Two-photon Rabi model with a Kerr term: lowest level of a sector

A doublet (σz = ±1, σ₊ = σ₋† = |↑⟩⟨↓|) couples to an untruncated oscillator a. In units of a's quantum,
H = a†a + 1.5σz + 0.2a†²a² + 0.1(a² + a†²)(σ₊ + σ₋).
Enclose the lowest energy E among the states that H connects to |0,↓⟩ (no quanta).

Bounds are rounded outwards (lower ones down, upper ones up). Gaps, misses and percentage errors come from the printed numbers.

a²σ₊ annihilates |0,↓⟩, and a†²σ₊ and a†²σ₋ alternately generate |0,↓⟩, |2,↑⟩, |4,↓⟩, |6,↑⟩, |8,↓⟩, …. In this chain d(n) = ⟨n|H|n⟩ and β(n) = ⟨n−1|H|n⟩², counting sites from 0.
|4j,↓⟩: d(2j) = 4j − 1.5 + 0.2(4j)(4j−1) = 3.2j² + 3.2j − 1.5, β(2j) = 0.01(4j)(4j−1).
|4j+2,↑⟩: d(2j+1) = (4j+2) + 1.5 + 0.2(4j+2)(4j+1) = 3.2j² + 6.4j + 3.9, β(2j+1) = 0.01(4j+2)(4j+1).
Thus d = −1.5, 3.9, 4.9, 13.5, 17.7, 29.5, 36.9, 51.9, … and β = 0, 0.02, 0.12, 0.3, 0.56, 0.9, 1.32, 1.82, ….

For any weight q > 0, a link can lower the energy by at most qψ(n)² + (β/q)ψ(n−1)², by a completed square. So H ≥ diag R, with R(n) = d(n) − q(n) − β(n+1)/q(n+1) and q(0) = 0. The weights q(2j) = 4j and q(2j+1) = 2(4j+2) give
R(2j) = 3.2j² + 3.2j − 1.5 − 4j − 0.005(4j+1) = 3.2j² − 0.82j − 1.505,
R(2j+1) = 3.2j² + 6.4j + 3.9 − 2(4j+2) − 0.01(4j+3) = 3.2j² − 1.64j − 0.13.
So R = −1.505, −0.13, 0.875, 1.43, 9.655, … and E ≥ R(0) = −1.505.

Now keep sites 0 to 3 exact. For the tail, q(2j) = 1.25(4j) and q(2j+1) = 2(4j+2) give
R(2j) = 3.2j² + 3.2j − 1.5 − 1.25(4j) − 0.005(4j+1) = 3.2j² − 1.82j − 1.505,
R(2j+1) = 3.2j² + 6.4j + 3.9 − 2(4j+2) − 0.008(4j+3) = 3.2j² − 1.632j − 0.124.
Beyond site 3, R(n) ≥ R(4) = 7.655 ≥ x = −1.5039, so there the pivots of H − x, eliminated inwards by p(n) = d(n) − x − β(n+1)/p(n+1), are at least q(n). From q(4) = 10, rounding down:
p(3): 15.0039 − 0.56/10 → 14.9479
p(2): 6.4039 − 0.3/14.9479 → 6.3838
p(1): 5.4039 − 0.12/6.3838 → 5.3851
p(0): 0.0039 − 0.02/5.3851 → 0.0001
All are positive, so E ≥ −1.5039. The state ψ = (100, −3) has Σψ² = 10009 and Σdψ² = −15000 + 35.1 = −14964.9, and the links subtract 2(300√0.02) ≥ 84.8, so ⟨H⟩ ≤ (−14964.9 − 84.8)/10009 ≤ −1.5036.

The coupling lowers the level by S = d(0) − E ≈ 0.00371. Each row is a separate certificate, whose pivots keep more digits than the worked ones.
last site kept | lower (pivots) | upper (chain cut there) | gap/S | time
1 | −1.503718 | −1.503701 | 0.0046 | 4 ms
2 | −1.503714089 | −1.503714037 | 1.4e-5 | 4 ms
3 | −1.5037140784 | −1.5037140781 | 8.1e-8 | 4 ms

The bound −1.505 misses by 35% of S, of which 74% is ⟨R⟩ − R(0) and 26% the dropped squares. Uncertified, ⟨a†a⟩ ≈ 0.00139 and ⟨σz⟩ ≈ −0.999.

Second-order perturbation theory about site 0 gives −1.5 − 0.02/5.4 ≈ −1.503703704, which is too high by 0.28% of S. Fourth order adds (0.02/5.4²)(0.02/5.4 − 0.12/6.4) ≈ −0.000010320, and the sum, −1.503714024, is too high by 0.0015% of S. Without the odd links (rotating-wave approximation) the lowest level is the unpaired |0,↓⟩, at −1.5, which is too high by 100% of S.

With the couplings scaled by λ, new round weights, and the miss and S taken from each row's upper bound:
λ | bound from the least R | E | its miss/S
0.25 | −1.500500 | [−1.500232, −1.500231] | 116%
0.5 | −1.501250 | [−1.500927, −1.500926] | 35%
1.5 | −1.51125 | [−1.50839, −1.50838] | 34%
2 | −1.52000 | [−1.51499, −1.51498] | 34%
3 | −1.5450 | [−1.5343, −1.5342] | 32%